The ground-state spin of Fe₆ as a sulfide-bridged octahedron

Sites 1, 2, 3, 5 are Fe³⁺ (s = 5/2); sites 4, 6 are Fe²⁺ (s = 2). H = Σ J Sᵢ·Sⱼ over 12 bonds (model values, cm⁻¹):
J = 250 on 1–6, 2–4, 2–6, 3–4, 4–5, 5–6
J = 200 on 1–2, 1–3, 1–5, 2–3, 3–5
J = 150 on 4–6
Without diagonalizing, which total spin from 0 to 14 has the least energy E(S)? M is the total Sᶻ.

Bounds are rounded outwards (lower ones down, upper ones up). Differences and the percentage come from the printed bounds.

Lieb–Mattis fails on the loop 1–2–3–1, with its 3 antiferromagnetic bonds. A best collinear state turns 2, 5 down and frustrates 1–3, 1–6, 3–4, 4–6, for an energy −14350 + 2×4350 = −5650 and |M| = 4. Others tie with it at |M| = 1.

S(A) sums the spins on the sites A, and a ⊗ b → c gives the sizes of two spins and of their sum. In a coupled state Sᵢ acts as gᵢS(A) (projection theorem), with g = 1 at first. Joining A to B adds the energy K times the product S(A)·S(B), where K = Σ J gᵢgⱼ over the bonds between them:
  Align S(1,4) to 9/2: g = 4/9 for s = 2 and 5/9 for s = 5/2.
  Align S(2,5) to 5: g = 1/2.
  Align S(3,6) to 9/2: g = 4/9 for s = 2 and 5/9 for s = 5/2.
  S(2,5) with S(3,6), 5 ⊗ 9/2 → 9/2: product (24.75 − 30 − 24.75)/2 = −15, K = 2×200×(1/2)×(5/9) + 2×250×(4/9)×(1/2) = 2000/9, energy −10000/3; g scales by (30 − 15)/24.75 = 20/33 and 13/33.
  S(1,4) with S(2,3,5,6), 9/2 ⊗ 9/2 → 0: product (0 − 24.75 − 24.75)/2 = −24.75, K = 2×200×(10/33)×(5/9) + 200×(65/297)×(5/9) + 250×(52/297)×(5/9) + 2×250×(10/33)×(4/9) + 250×(65/297)×(4/9) + 150×(52/297)×(4/9) = 195400/891, energy −48850/9.
So min E ≤ −10000/3 − 48850/9 = −78850/9, with S = 0. A matrix-product state certifies E(0) ≤ −8892.4. Any sector with a lower bound above that is out.

Split H − 975M into solvable pieces, whose minima add up to a lower bound. M′ is a piece's own M:
  50 S₁·S₃ − 100M′ is least at 5/2 ⊗ 5/2 → 1: 50×(−7.75) − 100×1 = −487.5
  37.5 S(1,2,3)² − 187.5M′ is least at spin 3/2: 37.5×3.75 − 187.5×(3/2) = −140.625; likewise S(1,3,5)²
  62.5 S(1,2,6)² − 250M′ is least at spin 1: 62.5×2 − 250×1 = −125; likewise S(1,5,6)², S(2,3,4)² and S(3,4,5)²
  37.5 S(2,4,6)² − 187.5M′ is least at spin 3/2: 37.5×3.75 − 187.5×(3/2) = −140.625; likewise S(4,5,6)²
  50 S(2,5)·S(4,6) − 100M′ is least at 5 ⊗ 4 → 1: 50×(−24) − 100×1 = −1300
Bonds in several pieces get their full J: 125 + 75 = 200 on 1–2; 2×75 + 50 = 200 on 1–3; 2×125 = 250 on 1–6; 125 + 75 + 50 = 250 on 2–4; 2×75 = 150 on 4–6 (and bonds equivalent by symmetry). The pieces' fields total 2×250 + 2×187.5 + 100 = 975 on every site. Subtract the squares' s(s+1) terms, 9400. The sum is −487.5 − 2×140.625 − 4×125 − 2×140.625 − 1300 − 9400 = −12250, so at M = S, E(S) ≥ −12250 + 975S. That reaches −8892.4 at S ≈ 3.44, and excludes S ≥ 4.

A moment bound minimizes ⟨H⟩ requiring only ⟨O†O⟩ ≥ 0 for spin polynomials O of a given degree (at degree 3, scalars and vectors on connected sites), and that S² acts as S(S+1) in the moments used. Optimality adds two facts about a sector's lowest state: ⟨[H, Sᵢ·Sⱼ×Sₖ]⟩ = 0, and ⟨[O, [H, O]]⟩ ≥ 0 for O = Σ c Sᵢ·Sⱼ. Certified bounds on E(S) (costs are for S = 0), with a dash where one wasn't run:
S | multiplets | degree 1 (7 moments, <0.1 s) ≥ | degree 2 (51, <0.1 s) ≥ | + optimality (51, <0.1 s) ≥ | + degree 3 (253, 7 s) ≥ | trial ≤
0 | 90 | −10448.1 | −8902.7 | −8899.0 | −8892.5 | −8892.4
1 | 255 | −10276.3 | −8701.8 | −8698.0 | −8691.3 | −8691.1
2 | 381 | −9871.1 | −8280.6 | – | – | –
3 | 454 | −9244.9 | −7639.4 | – | – | –
The spins not listed are already excluded.

Degree 1 removes none; degree 2 removes S = 1, 2 and 3. E(0) is enclosed to 0.1 cm⁻¹ (0.0011% of 8892.4). So the ground state has S = 0, and not the collinear 1 or 4. The lowest level of another spin lies between −8691.3 + 8892.4 = 201.1 and −8691.1 + 8892.5 = 201.4 cm⁻¹ higher.

Uncertified, symmetrized ⟨Sᵢ·Sⱼ⟩ at S = 0 in the last relaxation (trial state in brackets), for one bond of each symmetry class: −3.26 (−3.26) on 1–2, −4.80 (−4.80) on 1–3, −2.14 (−2.14) on 1–6, −4.24 (−4.24) on 2–4, −0.09 (−0.09) on 4–6.